Ground-state bootstrap of a star of double wells

On the whole of ℝ⁴, with ħ = 1, H = ½(p_x² + p_y² + p_z² + p_w²) + V and
  V = −(x² + y² + z² + w²) + 0.5(x⁴ + y⁴ + z⁴ + w⁴) + (x²y² + x²z²) + 0.25x²w².
Bound the ground energy E₀ on both sides.

Bounds, including derived ones, are rounded outwards (lower ones down, upper ones up). Widths, growth factors and percentages come from the printed numbers, and keep two significant digits.

Expanded, V = 0.5x⁴ + x²y² + x²z² + 0.25x²w² + 0.5y⁴ + 0.5z⁴ + 0.5w⁴ − x² − y² − z² − w². The ground state is invariant under w → −w, z → −z, y → −y, x → −x and (y, z) → (z, y). The partial derivatives of V are
  V_x = 2x³ + 2xy² + 2xz² + 0.5xw² − 2x
  V_y = 2x²y + 2y³ − 2y
  V_z = 2x²z + 2z³ − 2z
  V_w = 0.5x²w + 2w³ − 2w
Stationarity, ⟨[H, O]⟩ = 0, gives
  O = xp_x: ⟨p_x²⟩ = 2⟨x⁴⟩ + 2⟨x²y²⟩ + 2⟨x²z²⟩ + 0.5⟨x²w²⟩ − 2⟨x²⟩
  O = yp_y: ⟨p_y²⟩ = 2⟨x²y²⟩ + 2⟨y⁴⟩ − 2⟨y²⟩
  O = wp_w: ⟨p_w²⟩ = 0.5⟨x²w²⟩ + 2⟨w⁴⟩ − 2⟨w²⟩
So E₀ = ⟨ε⟩, with ε = 1.5x⁴ + 3x²y² + 3x²z² + 0.75x²w² + 1.5y⁴ + 1.5z⁴ + 1.5w⁴ − 2x² − 2y² − 2z² − 2w².

Every state has ⟨O†O⟩ ≥ 0, and the ground state also has ⟨O†[H, O]⟩ ≥ 0, as O cannot lower its energy. For O = ∂_x + W, with a polynomial W, these are ⟨P⟩ ≥ 0 and ⟨N⟩ ≥ 0, where
  P = xV_x + W² − W_x, N = ½V_xx − 2WV_x + 0.5|∇W|², and likewise in the other variables.

From below:
  O = ∂_x + 1.3x: P₁ = 2x⁴ + 2x²y² + 2x²z² + 0.5x²w² − 0.31x² − 1.3
  O = ∂_y + 0.6y: P₂ = 2x²y² + 2y⁴ − 1.64y² − 0.6
  O = ∂_z + 0.6z: P₃ = 2x²z² + 2z⁴ − 1.64z² − 0.6
  O = ∂_w + 0.5w: P₄ = 0.5x²w² + 2w⁴ − 1.75w² − 0.5
  ε − 0.5P₁ − 0.5P₂ − 0.5P₃ − 0.5P₄ = 0.5x⁴ + x²y² + x²z² + 0.25x²w² + 0.5y⁴ + 0.5z⁴ + 0.5w⁴ − 1.845x² − 1.18y² − 1.18z² − 1.125w² + 1.5
This equals −0.57 + 0.34x²y² + 0.34x²z² + vᵀGv, where the positive pivots of G's Gaussian elimination show that it is a sum of squares:
  v = (w², z², y², x², 1), G = [0.5, 0, 0, 0.125, −0.5625; 0, 0.5, 0, 0.33, −0.59; 0, 0, 0.5, 0.33, −0.59; 0.125, 0.33, 0.33, 0.5, −0.9225; −0.5625, −0.59, −0.59, −0.9225, 2.07], pivots ≈ 0.50, 0.50, 0.50, 0.033, 0.045
Hence E₀ ≥ −0.57.

From above:
  O = ∂_x + 2.6x: N₅ = −10.4x⁴ − 10.4x²y² − 10.4x²z² − 2.6x²w² + 13.4x² + y² + z² + 0.25w² + 2.38
  O = ∂_y + 2.3y: N₆ = −9.2x²y² − 9.2y⁴ + x² + 12.2y² + 1.645
  O = ∂_z + 2.3z: N₇ = −9.2x²z² − 9.2z⁴ + x² + 12.2z² + 1.645
  O = ∂_w + 2.2w: N₈ = −2.2x²w² − 8.8w⁴ + 0.25x² + 11.8w² + 1.42
  −ε − 0.157N₅ − 0.173N₆ − 0.173N₇ − 0.175N₈ = 0.1328x⁴ + 0.2244x²y² + 0.2244x²z² + 0.0432x²w² + 0.0916y⁴ + 0.0916z⁴ + 0.04w⁴ − 0.49355x² − 0.2676y² − 0.2676z² − 0.10425w² − 1.19133
This equals −1.7 + 0.08x²y² + 0.08x²z² + vᵀGv:
  v = (w², z², y², x², 1), G = [0.04, 0, 0, 0.0216, −0.052125; 0, 0.0916, 0, 0.0722, −0.1338; 0, 0, 0.0916, 0.0722, −0.1338; 0.0216, 0.0722, 0.0722, 0.1328, −0.246775; −0.052125, −0.1338, −0.1338, −0.246775, 0.50867], pivots ≈ 0.040, 0.092, 0.092, 0.0073, 0.042
Hence E₀ ≤ 1.7.

Give weight 1 to x, y, z and w and weight 2 to each momentum. Both conditions, for all O up to a total weight, and stationarity, for products of two such O, form a semidefinite program in the moments. Its least and greatest ⟨H⟩ bound E₀, and its duals are checked exactly. The width between the bounds is relative to the zero-point energy, E₀ − min V ≈ 2.29.

constraints | free moments | lower | upper | width | seconds
⟨V⟩ with position moments only | 10 | −1.5001 | none | — | 0.05
weight 2, without ⟨O†[H, O]⟩ ≥ 0 | 10 | −0.51 | none | — | 0.1
weight 2 (19 operators) | 10 | −0.51 | 1.65 | 0.94 | 0.1
weight 3 (55 operators) | 27 | 0.762 | 1.14 | 0.17 | 0.4
weight 4 (140 operators) | 60 | 0.79390 | 0.814 | 0.0088 | 2
weight 5 (316 operators) | 127 | 0.7942259 | 0.79434 | 5.0×10⁻⁵ | 11
weight 6 (660 operators) | 245 | 0.7942305 | 0.79423167 | 5.1×10⁻⁷ | 140

Trial states give E₀ ≤ 0.818 (Hartree product) and E₀ ≤ 0.7942326 (20 oscillator states a variable). The bootstrap's upper bound passes the first at weight 4.

With constraints left out at weight 4, each bound's distance from the opposite end of the best interval, [0.7942305, 0.79423167], grows by the factor in brackets:

restriction | lower | upper
momenta appear in no product | 0.745 (×150) | 1.61 (×41)
no product of two momenta | 0.7914 (×8.5) | 0.820 (×1.3)
⟨O†O⟩ only without momenta | −0.03 (×2500) | 1.24 (×23)
no O of weight 4 acts on y or z | 0.777 (×52) | 1.02 (×11)
no O of weight 4 acts on w | 0.781 (×40) | 0.93 (×6.9)

The same constraints bound other means. The further columns are uncertified.

mean of | certified at weight 4 | a loose optimum at weight 2, without ⟨O†[H, O]⟩ ≥ 0 | Hartree product state
x² | [0.3587, 0.3656] | 0.3807 | 0.35
y² | [0.487, 0.498] | 0.90 | 0.49
w² | [0.554, 0.574] | 1.02 | 0.57
x²y² | [0.1543, 0.1584] | 0 within 10⁻⁴ | 0.17
z²w² | [0.269, 0.293] | 1.00 | 0.28
x⁴ | [0.356, 0.368] | 0.6427 | 0.33
p_x² | [0.7195, 0.7268] | 0.66 | 0.74

The loose optimum has ⟨x⁴⟩/⟨x²⟩² = 4.43, while the true ratio is in [2.66, 2.87]. A Gaussian with variances 0.35, 0.44, 0.44 and 0.48 gives E₀ ≤ 0.936, above the best upper bound by 6.2% of the zero-point energy. The harmonic approximation min V + ½Σω, with min V ≈ −1.5 and ω ≈ 1.58, 2, 2, 2, gives 2.29, which is provably too high.